Bosons with three-body repulsion on the pyrochlore lattice at fixed chemical potential: moment bootstrap

Each site of the infinite pyrochlore lattice (corner-sharing tetrahedra) holds any number of bosons, n = b†b. A site has 6 neighbours.
H = −Σ_⟨ij⟩ (b_i†b_j + h.c.) + 15 Σ n_i(n_i − 1) + (5/2) Σ n_i(n_i − 1)(n_i − 2) − 21 Σ n_i.
Bound e, the lowest energy per site over all particle numbers.

Bounds and proved ranges are rounded outwards (lower ends down, upper ends up). Gaps come from the rounded bounds.

For a first lower bound, dropping (b_i − b_j)†(b_i − b_j) ≥ 0 from every bond leaves 15n(n − 1) + (5/2)n(n − 1)(n − 2) − 27n on each site. For n = 0, 1, 2, … this convex function starts 0, −27, −24, 24, so e ≥ −27.

Trial states give the upper bounds −21.74 from a mean-field product with ⟨n⟩ = 1.19 and |⟨b⟩| = 0.74; −21.85 from a product of clusters of 4 sites.

The bootstrap works with the moments of a large periodic lattice's ground state, which stays a ground state when averaged over the space group, complex conjugation and the global phase. Let 1 be a neighbour of site 0, and average over the choices. Then
e = −21⟨n⟩ + 15⟨b†²b²⟩ + (5/2)⟨b†³b³⟩ − 6⟨b₀†b₁⟩.
Minimizing this under constraints that the ground state obeys gives a lower bound. For any operators O, the matrix ⟨O†O′⟩ is positive (positivity), and ⟨[H, O]⟩ = 0 (stationarity). As no O can lower the energy, the matrix G(O, O′) = ½⟨O†[H, O′] + O′†[H, O]⟩ is positive too (stability). For example,
G(b, b) = 21⟨n⟩ − 30⟨b†²b²⟩ − (15/2)⟨b†³b³⟩ + 6⟨b₀†b₁⟩
G(b†, b†) = −21 + 39⟨n⟩ + (105/2)⟨b†²b²⟩ + (15/2)⟨b†³b³⟩ − 6⟨b₀†b₁⟩
G(n, n) = 6⟨b₀†b₁⟩
G(b², b²) = 12⟨b†²b²⟩ − 75⟨b†³b³⟩ − 15⟨b†⁴b⁴⟩ + 12⟨b₀†²b₀b₁⟩
G(b†b², b†b²) = −9⟨b†²b²⟩ − 99⟨b†³b³⟩ − (135/2)⟨b†⁴b⁴⟩ − (15/2)⟨b†⁵b⁵⟩ + 12⟨b₀†²b₀b₁⟩ + 6⟨b₀†³b₀²b₁⟩
G(b†², b†²) = −24 + 402⟨n⟩ + 618⟨b†²b²⟩ + 195⟨b†³b³⟩ + 15⟨b†⁴b⁴⟩ − 24⟨b₀†b₁⟩ − 12⟨b₀†²b₀b₁⟩
G(b, b†b²) = −9⟨b†²b²⟩ − 45⟨b†³b³⟩ − (15/2)⟨b†⁴b⁴⟩ + 6⟨b₀†²b₀b₁⟩

The first rung is positivity for the operators 1, b₀², b₀³, and b, b† and n on site 0 and its 6 neighbours. Later rungs add stationarity and stability, which grow with the moments in use, and these groups of operators with their adjoints (not counting any that the first rung has):
hops (12 operators): b_i†b_j, n_j on bonds at site 0
far (36 operators): b within two steps
cubics (62 operators): b_i, n_i b_i, n_i b_j, b_i†b_j² on the hops' bonds
pairs (25 operators): b_i², b_i b_j there
quartics (37 operators): b_i†²b_i², b_i†²b_i b_j, n_i n_j there
integers: ⟨O†(n₀ − m)(n₀ − m − 1)O′⟩ is positive, for m = 0…3 and O of degree 2 or less
Each dual certificate is checked in interval arithmetic. Its residual is controlled by a priori bounds ⟨b†ᵏbᵏ⟩ ≤ 1.9, 1.8, 0.84, 0.38, … for k = 1, 2, …, which follow from G(bᵏ, bᵏ) ≥ 0.

Each row keeps the earlier constraints. Where there was a choice, the first column shows the gap that each candidate would leave, and the best was taken. Gaps to −21.85 are relative to the size of the best trial state's hopping energy, which is 3.35.
gap if added | added | moments | largest matrix | e ≥ | gap | seconds (other candidates excluded)
– | first rung | 9 | 8 | −29.41 | 226% | 0.03
– | stationarity and stability | 19 | 8 | −29.41 | 226% | 0.04
hops 67%, far 226%, cubics 57%, pairs 226%, quartics 174%, integers 154% | cubics | 69 | 38 | −23.76 | 57% | 0.09
hops 41%, far 56%, pairs 57%, quartics 41%, integers 41% | hops | 110 | 38 | −23.21 | 41% | 0.2
far 40%, pairs 41%, quartics 32%, integers 31% | integers | 120 | 38 | −22.90 | 31% | 0.5
far 30%, pairs 29%, quartics 22% | quartics | 207 | 57 | −22.60 | 22% | 0.5
far 21%, pairs 21% | pairs | 242 | 57 | −22.54 | 21% | 0.7
– | far | 291 | 57 | −22.46 | 18% | 0.8
The last rung has 12 stationarity equations. Its gap is 31% without stability, 30% without integers, 27% without quartics, 26% without hops, 24% without cubics, 21% without pairs, 21% without far and 19% without stationarity.

Some optimal moments of the first and last rungs follow. They are uncertified, and quantities at an optimum use their unrounded values. Extremizing a moment on the last rung, with the energy held below the best trial state's, proves a range for it. A dash marks a first-rung moment that isn't in e.
moment | first rung | last rung | proved range
⟨n⟩ | 1.40 | 1.21 | 1.01 to 1.43
⟨b†²b²⟩ | 0.56 | 0.47 | 0.09 to 0.89
⟨b₀†b₁⟩ | 1.40 | 0.68 | 0.26 to 0.92
⟨n₀n₁⟩ | – | 1.43 | 1.01 to 1.99
⟨b†³b³⟩ | 0.00 | 0.01 | −0.01 to 0.14
The density is strictly between 1 and 2, which excludes a Mott insulator of integer filling. In all, −22.46 ≤ e ≤ −21.85. Fitted to the last rung's moments, the operator A ≈ b₀ + 2.27n₀b₀ − 0.47 Σ_j b_j + 0.23n₀ Σ_j b_j − 0.32 Σ_j n_j b_j has ⟨A†A⟩ = 0.067 before rounding, against 1.2 for its first term alone, so its square is a nearly tight constraint.

With stationarity, stability, cubics, hops and integers added, at other chemical potentials:
coefficient of Σ n | e ≥ | trial state's e | ⟨n⟩
−6 | −7.03 | −6.46 | 0.71 to 1.05
−27/2 | −14.43 | −13.88 | 0.90 to 1.20
−57/2 | −33.18 | −31.83 | 1.19 to 1.78
−36 | −45.57 | −44.03 | 1.45 to 1.98